Symmetry sectors of the t–J model on a bow tie

The bonds ⟨ij⟩ are 1–2, 1–3, 2–3, 3–4, 3–5, 4–5. N electrons, at most one to a site, hop with amplitude −t and interact by Σ J(Sᵢ·Sⱼ − nᵢnⱼ/4). Enclose the lowest eigenvalue E₀, and find its symmetry, for
  (a) N = 2; t = 1; J = 4
  (b) N = 2; t = 3; J = 4
  (c) N = 2; t = −1; J = 2

Bounds are rounded outwards (lower ones down, upper ones up), and the distance from E₀ to the levels of any other sector is rounded down.

(a) Label an empty site 0, and order the creation operators by site, ↑ before ↓. A symmetry relabels them, and reordering gives a sign. Take Sᶻ = 0, which every multiplet has. Split the 20 states by their signs under the site swap (1 2)(4 5), the site swap (1 4)(2 5) and ↑ ↔ ↓. In a sector, the amplitudes of a few configurations fix the rest, and each row below gives Hψ at one of them.

Sector (+ + +), on ↑0↓00: one level, −1.

Sector (+ + −), on ↑↓000, ↑0↓00, ↑00↓0, ↑000↓: [[−4, −2, 0, 0], [−1, −5, −1, −1], [0, −2, 0, −2], [0, −2, −2, 0]]. Its characteristic polynomial is x⁴ + 9x³ + 10x² − 44x − 40 = (x − 2)(x³ + 11x² + 32x + 20). At x = −6.63 − u, x³ + 11x² + 32x + 20 is −(u³ + 8.89u² + 18.0107u + 0.0683…), which has no zero for u ≥ 0, and at x = −6.62 it has the other sign, about 0.11. The factor x − 2 vanishes at 2. So the lowest root lies between −6.63 and −6.62.

Sector (+ − +), on ↑0↓00, ↑00↓0, ↑000↓: [[−1, −1, −1], [−2, 0, −2], [−2, −2, 0]]. Each diagonal entry, less the sizes of the rest of its row, gives the start of a Gershgorin disc: −3, −4, −4. So no level is below −4.

Sector (+ − −), on ↑↓000, ↑0↓00: [[−4, −2], [−1, −5]]. Gershgorin's discs start at −6, −6. So no level is below −6.

Sector (− + +), on ↑↓000, ↑0↓00, ↑000↓: [[0, −2, 0], [−1, 1, −1], [0, −2, 0]]. Gershgorin's discs start at −2, −1, −2. So no level is below −2.

Sector (− + −), on ↑0↓00, ↑00↓0: [[−3, −1], [−2, 0]]. Gershgorin's discs start at −4, −2. So no level is below −4.

Sector (− − +), on ↑↓000, ↑0↓00, ↑00↓0: [[0, −2, 0], [−1, 1, −1], [0, −2, 0]]. Gershgorin's discs start at −2, −1, −2. So no level is below −2.

Sector (− − −), on ↑0↓00, ↑000↓: [[−3, −1], [−2, 0]]. Gershgorin's discs start at −4, −2. So no level is below −4.

So −6.63 ≤ E₀ ≤ −6.62, in sector (+ + −). Every level of the other sectors is at least 0.62 higher. Under ↑ ↔ ↓, total spin S has the sign (−1)^(N/2 − S), and only S = 0 and 1 occur. The spin is 0.

(b) Split the 20 states by their signs under the site swap (1 2)(4 5), the site swap (1 4)(2 5) and ↑ ↔ ↓.

Sector (+ + +), on ↑0↓00: one level, −3.

Sector (+ + −), on ↑↓000, ↑0↓00, ↑00↓0, ↑000↓: [[−4, −6, 0, 0], [−3, −7, −3, −3], [0, −6, 0, −6], [0, −6, −6, 0]]. Its polynomial is x⁴ + 11x³ − 62x² − 324x + 504 = (x − 6)(x³ + 17x² + 40x − 84). At x = −13.61 − u, x³ + 17x² + 40x − 84 is −(u³ + 23.83u² + 132.9563u + 0.463…), and at x = −13.6 it is 0.864. The factor x − 6 vanishes at 6. So the lowest root lies between −13.61 and −13.6.

Sector (+ − +), on ↑0↓00, ↑00↓0, ↑000↓: [[−3, −3, −3], [−6, 0, −6], [−6, −6, 0]]. Gershgorin's discs start at −9, −12, −12. So no level is below −12.

Sector (+ − −), on ↑↓000, ↑0↓00: [[−4, −6], [−3, −7]]. Gershgorin's discs start at −10, −10. So no level is below −10.

Sector (− + +), on ↑↓000, ↑0↓00, ↑000↓: [[0, −6, 0], [−3, 3, −3], [0, −6, 0]]. Gershgorin's discs start at −6, −3, −6. So no level is below −6.

Sector (− + −), on ↑0↓00, ↑00↓0: [[−1, −3], [−6, 0]]. Gershgorin's discs start at −4, −6. So no level is below −6.

Sector (− − +), on ↑↓000, ↑0↓00, ↑00↓0: [[0, −6, 0], [−3, 3, −3], [0, −6, 0]]. Gershgorin's discs start at −6, −3, −6. So no level is below −6.

Sector (− − −), on ↑0↓00, ↑000↓: [[−1, −3], [−6, 0]]. Gershgorin's discs start at −4, −6. So no level is below −6.

So −13.61 ≤ E₀ ≤ −13.6, in sector (+ + −). Every level of the other sectors is at least 1.60 higher. The spin is 0.

(c) Split the 20 states by their signs under the site swap (1 2)(4 5), the site swap (1 4)(2 5) and ↑ ↔ ↓.

Sector (+ + +), on ↑0↓00: one level, 1.

Sector (+ + −), on ↑↓000, ↑0↓00, ↑00↓0, ↑000↓: [[−2, 2, 0, 0], [1, −1, 1, 1], [0, 2, 0, 2], [0, 2, 2, 0]]. Its polynomial is x⁴ + 3x³ − 8x² − 28x − 16 = (x + 2)(x³ + x² − 10x − 8). At x = −3.3 − u, x³ + x² − 10x − 8 is −(u³ + 8.9u² + 16.07u + 0.047), and at x = −3.29 it is about 0.11. The factor x + 2 vanishes at −2. So the lowest root lies between −3.3 and −3.29.

Sector (+ − +), on ↑0↓00, ↑00↓0, ↑000↓: [[1, 1, 1], [2, 0, 2], [2, 2, 0]]. Its polynomial is x³ − x² − 8x − 4 = (x + 2)(x² − 3x − 2). The factor x² − 3x − 2 first vanishes at 3/2 − √17/2 ≈ −0.56. The lowest root is −2.

Sector (+ − −), on ↑↓000, ↑0↓00: [[−2, 2], [1, −1]]. Its polynomial is x² + 3x = x(x + 3). The lowest root is −3.

Sector (− + +), on ↑↓000, ↑0↓00, ↑000↓: [[0, 2, 0], [1, −1, 1], [0, 2, 0]]. Gershgorin's discs start at −2, −3, −2. So no level is below −3.

Sector (− + −), on ↑0↓00, ↑00↓0: [[−3, 1], [2, 0]]. Its polynomial is x² + 3x − 2. The lowest root is −3/2 − √17/2 ≈ −3.5616.

Sector (− − +), on ↑↓000, ↑0↓00, ↑00↓0: [[0, 2, 0], [1, −1, 1], [0, 2, 0]]. Gershgorin's discs start at −2, −3, −2. So no level is below −3.

Sector (− − −), on ↑0↓00, ↑000↓: [[−3, 1], [2, 0]]. Its polynomial is that of (− + −).

So E₀ = −3/2 − √17/2 ≈ −3.5616, in sectors (− + −) and (− − −). Every level of the other sectors is at least 0.26 higher. A bound from the fully symmetric sector alone would have been false.